Lower bounds from smaller clusters, for charges (+3, +1, −1, −1, −2) of masses (5, 5, 2, 2, 1)

Five point charges move in continuous three-dimensional space, with H = Σ pᵢ²/2mᵢ + Σᵢ<ⱼ qᵢqⱼ/rᵢⱼ and ħ = 1. Particles 1 to 5 have charges +3, +1, −1, −1, −2 and masses 5, 5, 2, 2, 1. E is the bottom of the spectrum, at zero total momentum, with identical particles symmetric in space. Labels such as 13 name groups of particles. Bound E by splitting H.

Bounds are rounded outwards (lower ones down, upper ones up). Gaps, and percentages of them, come from the printed numbers.

If H is split into pieces, E is at least the sum of their ground energies. An attraction −g/r with kinetic energy νk²/2, where the momentum k is conjugate to the separation, has the ground energy −g²/(2ν). An isolated pair has ν = 1/mᵢ + 1/mⱼ:
attracting pairs | g | ν | energy alone
13, 14 | 3 | 0.7 | −45/7
15 | 6 | 1.2 | −15
23, 24 | 1 | 0.7 | −5/7
25 | 2 | 1.2 | −5/3

Drop the repulsions (12, 34, 35, 45) and divide each particle's kinetic energy equally among its attractions. Rounded down, the pairs get ν₁₃ = ν₁₄ = ν₂₃ = ν₂₄ = 0.3166; ν₁₅ = ν₂₅ = 17/30, so E ≥ −½[2 × 9/0.3166 + 36/(17/30) + 2 × 1/0.3166 + 4/(17/30)] ≥ −66.880. Better, particle 1 gives 0.27 to 13, 0.27 to 14 and 0.46 to 15; 2 gives 0.23 to 23, 0.23 to 24 and 0.54 to 25; 3 gives 0.79 to 13 and 0.21 to 23; 4 gives 0.79 to 14 and 0.21 to 24; 5 gives 0.81 to 15 and 0.19 to 25. Then ν₁₃ = ν₁₄ = 0.449; ν₁₅ = 0.902; ν₂₃ = ν₂₄ = 0.151; ν₂₅ = 0.298, and E ≥ −½[2 × 9/0.449 + 36/0.902 + 2 × 1/0.151 + 4/0.298] ≥ −53.335.

At zero total momentum p₁ can be eliminated, and any combination Σcₙpₙ with cⱼ − cᵢ = 1 (and c₁ = 0) is conjugate to the separation of i and j. A semidefinite program picks
k₁₃ = 0.269p₂ + p₃ + 0.161p₄ + 0.115p₅, ν₁₃ = 0.593
k₁₄ = 0.269p₂ + 0.161p₃ + p₄ + 0.115p₅, ν₁₄ = 0.593
k₁₅ = 0.244p₂ + 0.138p₃ + 0.138p₄ + p₅, ν₁₅ = 1.084
k₂₃ = −0.485p₂ + 0.515p₃ − 0.076p₄ − 0.062p₅, ν₂₃ = 0.235
k₂₄ = −0.485p₂ − 0.076p₃ + 0.515p₄ − 0.062p₅, ν₂₄ = 0.235
k₂₅ = −0.545p₂ − 0.111p₃ − 0.111p₄ + 0.455p₅, ν₂₅ = 0.465
To three decimals, Σνk² is 0.399p₂² + 0.698p₃² + 0.698p₄² + 1.198p₅² + 0.4p₂·p₃ + 0.4p₂·p₄ + 0.4p₂·p₅ + 0.398p₃·p₄ + 0.398p₃·p₅ + 0.398p₄·p₅, and twice the kinetic energy is 0.4p₂² + 0.7p₃² + 0.7p₄² + 1.2p₅² + 0.4p₂·p₃ + 0.4p₂·p₄ + 0.4p₂·p₅ + 0.4p₃·p₄ + 0.4p₃·p₅ + 0.4p₄·p₅. Unrounded, the latter minus the former is positive semidefinite. So E ≥ −½[2 × 9/0.593 + 36/1.084 + 2 × 1/0.235 + 4/0.465] ≥ −40.339.

A triple can also keep part of a repulsion. Each takes a positive part of the kinetic form, which fixes its three ν (rounded here, with their shares of the isolated values; the rest of each is spent in triples that lack that pair). Its energy is at least inf (hφ)/φ for its Hamiltonian h and any φ > 0 (Barta). Here log φ is a polynomial of 255 terms in compactified distances, and Bernstein expansions verify the infimum. With optimized shares:
134: potential −0.63/r₁₃ − 0.63/r₁₄ + 0.7/r₃₄, with ν₁₃ = 0.1549 (22%), ν₁₄ = 0.1549 (22%), ν₃₄ = 0.0669 (6.7%). Its pair 13 alone would have −1.281, and the triple is above −1.2951.
135 (and likewise 145): potential −2.01/r₁₃ − 1.98/r₁₅ + 2/r₃₅, with ν₁₃ = 0.4069 (58%), ν₁₅ = 0.3739 (31%), ν₃₅ = 0.4183 (28%). Its pair 15 alone would have −5.243, and the triple is above −5.3966.
234: potential −0.35/r₂₃ − 0.35/r₂₄ + 0.3/r₃₄, with ν₂₃ = 0.1535 (22%), ν₂₄ = 0.1535 (22%), ν₃₄ = 0.0082 (0.82%). Its pair 23 alone would have −0.3990, and the triple is above −0.5118.
123 (and likewise 124): potential −0.36/r₁₃ − 0.65/r₂₃ + 0.45/r₁₂, with ν₁₃ = 0.1238 (18%), ν₂₃ = 0.2624 (37%), ν₁₂ = 0.0341 (8.5%). Its pair 23 alone would have −0.8051, and the triple is above −0.8135.
125: potential −2.04/r₁₅ − 2/r₂₅ + 2.1/r₁₂, with ν₁₅ = 0.4513 (38%), ν₂₅ = 0.6168 (51%), ν₁₂ = 0.0341 (8.5%). Its pair 15 alone would have −4.611, and the triple is above −4.6294.
No attraction goes to 235 or 245. So E ≥ −1.2951 − 2 × 5.3966 − 0.5118 − 2 × 0.8135 − 4.6294 ≥ −18.857.

From above, 300 correlated Gaussians give E ≤ −17.414, in ball arithmetic. Relative to that energy:
pieces | E ≥ | gap | seconds
pairs, equal shares | −66.880 | 284% | –
pairs, tuned shares | −53.335 | 206% | –
pairs, mixed momenta | −40.339 | 132% | 0.03
triples | −18.857 | 8.3% | 98
Thus −18.857 ≤ E ≤ −17.414, from the row for triples. Triples close 94% of the gap that pairs leave.

The rest is uncertified. The triples' own trial energies add up to −18.732, so up to about 8.7% of their gap comes from bounding them, and the rest from the splitting. With the repulsions dropped, the best triples would give about −39.2. In the Gaussian state the repulsion is 3.33 (12), 1.24 (34) and 6.76 (35, 45), or 49% of the pairs' gap of 22.925. Each triple's mean in that state exceeds its bound. The last column is the loss, relative to |E|, of the best splitting without that triple and its copies.
triple | mean | excess, over all copies | loss without it
134 | −1.1304 | 0.1647 | 3.3%
135 (×2) | −5.1124 | 0.5684 | 44%
234 | −0.3027 | 0.2091 | 1.1%
123 (×2) | −0.6704 | 0.2862 | 7.6%
125 | −4.4156 | 0.2138 | 21%

The relaxations' optimal ⟨1/r⟩, beside the Gaussian state's:
pairs | coupling | pairs' optimum | triples' optimum | Gaussians
12 | +3 | dropped | 1.3 | 1.11
13, 14 | −3 | 5.06 | 2.7 | 2.29
15 | −6 | 5.54 | 4.2 | 4.59
23, 24 | −1 | 4.26 | 1.9 | 1.29
25 | −2 | 4.30 | 1.7 | 1.14
34 | +1 | dropped | 1.1 | 1.24
35, 45 | +2 | dropped | 1.5 | 1.69